An acceptor in a cubic valence band without spin–orbit coupling

The Luttinger parameters are γ₁ = 1, γ₂ = 0.05 and γ₃ = 0.3. With spin-1 matrices J, in effective atomic units, H = 0.6p² − 0.15Σ_a p_a²J_a² − 0.9Σ_(a<b) p_ap_b(J_aJ_b + J_bJ_a) − 1/r. Enclose E, the lowest level with F_z = L_z + J_z ≡ 1 mod 4 and even parity, in the 3D continuum.

Bounds, including intermediate ones, are rounded outwards (lower ones down, upper ones up), and each ε up to which W ≥ 0 is proved is rounded down; even an exact value may get a small safety margin. Gaps and percentages come from the printed numbers.

The bands' inverse masses are 0.9 and 1.2 along [001], and 0.4 and 2.2 along [111]. The kinetic energy is ½p·Gp for a 9×9 matrix G, whose symmetric choice has eigenvalues 0 (×3), 0.3 (×2), 1.8 (×3) and 3. The momenta commute, so 0.15iε_abc J_c can be added to G_ab for free, which makes them 0.15 (×5), 1.65 (×3) and 3.3.

The kinetic energy is at least 0.0745p², and the sector's lowest Coulomb level has n = 1, so E ≥ −1/(2·0.149·1²) ≥ −3.3558. From above, the trial function e^(−λr) with nℓ, m, spin = 1s, 0, 1 has ⟨H⟩ = 0.5λ² − λ, and λ = 1 gives E ≤ −0.5.

To prove E ≥ ε, show that H − ε has no negative eigenvalue. For a share t of the kinetic energy, write H − ε = [t(p² + λ²)/2 − 1/r] + W. The bracket is diagonal in the Sturmians, which are Coulomb functions with the common exponent λ and ⟨1/r⟩ = 1. Its entries are tλn − 1, with n = radial nodes + ℓ + 1, so only the first few are negative. W is a sum of squares ‖Xψ‖². Projecting each Xψ on a few Sturmians can only lower it, and leaves a finite matrix (Bazley–Fox).

Take t = 0.14, λ = 4.6 and ε = −1.4813, so that W = ½p·(G − 0.14)p + 0.0001. Drop the last term, which is positive. Let c₁ to c₇ be ψ's coefficients on (nℓ, m, spin) = (1s, 0, 1), (2s, 0, 1), (3s, 0, 1), (3d, 2, −1), (3d, 1, 0), (3d, 0, 1), (3d, −2, −1). The bracket is nonnegative on all others, and on these it gives
  −0.356c₁² + 0.288c₂² + 0.932c₃² + 0.932c₄² + 0.932c₅² + 0.932c₆² + 0.932c₇².
Projected on n ≤ 2, the term in p·(G − t)p adds
  1.484(c₁ − (√3/3)c₃ + (35/43)c₄ − (30√2/43)c₅ + (5√6/129)c₆ − (25/43)c₇)²
  + 1.455(c₄ − 0.3548c₅ + 0.5988c₆ + 0.4824c₇)²
  + 0.4656(c₅ + 1.604c₆ − 1.293c₇)²
  + 0.1300(c₆ − 0.5941c₇)²
  + 0.08388(c₇)².
The sum has the diagonal 1.13, 0.288, 1.43, 3.37, 3.03, 2.79, 2.68. Eliminating c₇ down to c₁ gives the pivots 2.68, 2.61, 2.99, 1.89, 1.08, 0.288, 0.016. With no negative pivots, E ≥ −1.4813.

Now every square is projected on n ≤ N + 1 and ℓ ≤ max ℓ + 1. The upper bound is Rayleigh–Ritz's on n ≤ N, with its own λ, and both are checked in interval arithmetic.
N | max ℓ | functions | λ | t | lower | upper | gap/binding | seconds, given λ
1 | 0 | 1 | 4.5 | 0.14 | −1.47 | −0.50 | 1.2 | 0.03
2 | 1 | 2 | 4 | 0.14 | −1.46 | −0.50 | 1.2 | 0.03
3 | 2 | 7 | 4 | 0.12 | −1.02 | −0.71 | 0.38 | 0.04
5 | 4 | 24 | 4 | 0.108 | −0.870 | −0.785 | 0.10 | 0.04
7 | 5 | 48 | 4 | 0.1 | −0.848 | −0.794 | 0.066 | 0.05
10 | 6 | 124 | 4 | 0.1 | −0.827 | −0.8106 | 0.020 | 0.08
14 | 7 | 212 | 4 | 0.1 | −0.8232 | −0.8122 | 0.013 | 0.1
20 | 8 | 500 | 5 | 0.065 | −0.8190 | −0.8162 | 0.0034 | 0.6
24 | 9 | 640 | 4 | 0.1 | −0.8188 | −0.8163 | 0.0031 | 1
The binding energy obeys 0.8163 ≤ −E ≤ 0.8188, and relative gaps use its lower end. The earlier lower bounds fall short of the best upper one by 311% (G's least eigenvalue) and 81% (the worked projection).

Keeping only the lowest angular momenta, at N = 14 and the same λ, with t searched afresh:
max ℓ | its weight in ψ at N = 24 (uncertified) | lower | upper
0 | 0.7878 | −1.32 | −0.49
2 | 0.1750 | −0.93 | −0.728
4 | 0.0314 | −0.838 | −0.796

At N = 14 and λ = 4, a small t leaves more Sturmians with tλn < 1, and a large t makes W ≥ 0 fail sooner:
t | 1/(tλ) | W ≥ 0 is proved up to ε = | lower
0.01 | 25.0 | −0.0800 | none found
0.03 | 8.33 | −0.2400 | −0.834
0.06 | 4.17 | −0.4800 | −0.8249
0.1 | 2.50 | −0.8000 | −0.8232
0.12 | 2.08 | −0.9600 | −0.961

The best Ritz function's moments (uncertified), with the first trial's in brackets, are ⟨1/r⟩ ≈ 1.63 (1.00), ⟨r⟩ ≈ 1.00 (1.50), ⟨p²⟩ ≈ 4.23 (1.00), ⟨J_z⟩ ≈ 0.698 (1.00) and ⟨J_z²⟩ ≈ 0.907 (1.00).

Other levels, bounded the same way:
sector | level | lower | upper | level − E ≥ | ≤
F_z ≡ 0 mod 4, even | 1 | −0.8191 | −0.8162 | −0.0028 | 0.0026
F_z ≡ 1 mod 4, odd | 1 | −0.29551 | −0.29462 | 0.52079 | 0.52418
F_z ≡ 0 mod 4, odd | 1 | −0.3258 | −0.3212 | 0.4905 | 0.4976

Varying a factor on γ₂ and γ₃:
factor | binding at least | at most
0.3 | 0.51708 | 0.51719
0.6 | 0.57388 | 0.57403
0.9 | 0.71584 | 0.71647
1 | 0.8163 | 0.8188